Rabi model: lowest level of a sector

A doublet (σz = ±1, σ₊ = σ₋† = |↑⟩⟨↓|) couples to an untruncated oscillator a. In units of a's quantum,
H = a†a + 0.25σz + (a + a†)(σ₊ + σ₋).
Enclose the lowest energy E among the states that H connects to |0,↓⟩ (no quanta).

Bounds, which may include a small safety margin, are rounded outwards (lower ones down, upper ones up). Gaps, misses and percentage errors come from the printed numbers.

aσ₊ annihilates |0,↓⟩, and a†σ₊ and a†σ₋ alternately generate |0,↓⟩, |1,↑⟩, |2,↓⟩, |3,↑⟩, |4,↓⟩, …. In this chain d(n) = ⟨n|H|n⟩ and β(n) = ⟨n−1|H|n⟩², counting sites from 0.
|2j,↓⟩: d(2j) = 2j − 0.25, β(2j) = 2j.
|2j+1,↑⟩: d(2j+1) = (2j+1) + 0.25 = 2j + 1.25, β(2j+1) = 2j+1.
Thus d = −0.25, 1.25, 1.75, 3.25, 3.75, 5.25, 5.75, 7.25, … and β = 0, 1, 2, 3, 4, 5, 6, 7, ….

For any weight q > 0, a link can lower the energy by at most qψ(n)² + (β/q)ψ(n−1)², by a completed square. So H ≥ diag R, with R(n) = d(n) − q(n) − β(n+1)/q(n+1) and q(0) = 0. The weights q(2j) = 2j and q(2j+1) = 2j+1 give
R(2j) = 2j − 0.25 − 2j − 1 = −1.25,
R(2j+1) = 2j + 1.25 − (2j+1) − 1 = −0.75.
So R = −1.25, −0.75, −1.25, −0.75, −1.25, … and E ≥ R(0) = −1.25.

Now keep sites 0 to 7 exact. For the tail, q(2j) = 0.8(2j) and q(2j+1) = 0.8(2j+1) give
R(2j) = 2j − 0.25 − 0.8(2j) − 1.25 = 0.4j − 1.5,
R(2j+1) = 2j + 1.25 − 0.8(2j+1) − 1.25 = 0.4j − 0.8.
Beyond site 7, R(n) ≥ R(8) = 0.1 ≥ x = −1.055, so there the pivots of H − x, eliminated inwards by p(n) = d(n) − x − β(n+1)/p(n+1), are at least q(n). From q(8) = 6.4, rounding down:
p(7): 8.305 − 8/6.4 → 7.055
p(6): 6.805 − 7/7.055 → 5.812
p(5): 6.305 − 6/5.812 → 5.272
p(4): 4.805 − 5/5.272 → 3.856
p(3): 4.305 − 4/3.856 → 3.267
p(2): 2.805 − 3/3.267 → 1.886
p(1): 2.305 − 2/1.886 → 1.244
p(0): 0.805 − 1/1.244 → 0.001
All are positive, so E ≥ −1.055. The state ψ = (50, −40, 30, −16, 8, −3, 1) has Σψ² = 5330 and Σdψ² = −625 + 2000 + 1575 + 832 + 240 + 47.25 + 5.75 = 4075, and the links subtract 2(2000√1 + 1200√2 + 480√3 + 128√4 + 24√5 + 3√6) ≥ 9690.9, so ⟨H⟩ ≤ (4075 − 9690.9)/5330 ≤ −1.053.

The coupling lowers the level by S = d(0) − E ≈ 0.804. Each row is a separate certificate, whose pivots keep more digits than the worked ones.
last site kept | lower (pivots) | upper (chain cut there) | gap/S | time
1 | −1.14 | −0.74 | 0.50 | 2 ms
2 | −1.13 | −0.94 | 0.24 | 3 ms
4 | −1.059 | −1.045 | 0.017 | 3 ms
6 | −1.05425 | −1.05380 | 5.6e-4 | 3 ms
8 | −1.0541266 | −1.0541185 | 1.0e-5 | 3 ms
10 | −1.054124490 | −1.054124402 | 1.1e-7 | 3 ms

The bound −1.25 misses by 24% of S, of which 90% is ⟨R⟩ − R(0) and 10% the dropped squares. Uncertified, ⟨a†a⟩ ≈ 0.849 and ⟨σz⟩ ≈ −0.297.

Second-order perturbation theory about site 0 gives −0.25 − 1/1.5 ≈ −0.9167, which is too high by 17% of S. Fourth order adds (1/1.5²)(1/1.5 − 2/2) ≈ −0.1481, and the sum, −1.0648, is too low by 1.3% of S. Without the odd links (rotating-wave approximation) the lowest level is the unpaired |0,↓⟩, at −0.25, which is too high by 100% of S.

With the couplings scaled by λ, new round weights, and the miss and S taken from each row's upper bound:
λ | bound from the least R | E | its miss/S
0.25 | −0.3125 | [−0.2923, −0.2922] | 48%
0.5 | −0.5000 | [−0.4260, −0.4259] | 42%
1.5 | −2.500 | [−2.261, −2.260] | 12%
2 | −4.250 | [−4.005, −4.004] | 6.6%
3 | −9.250 | [−9.002, −9.001] | 2.8%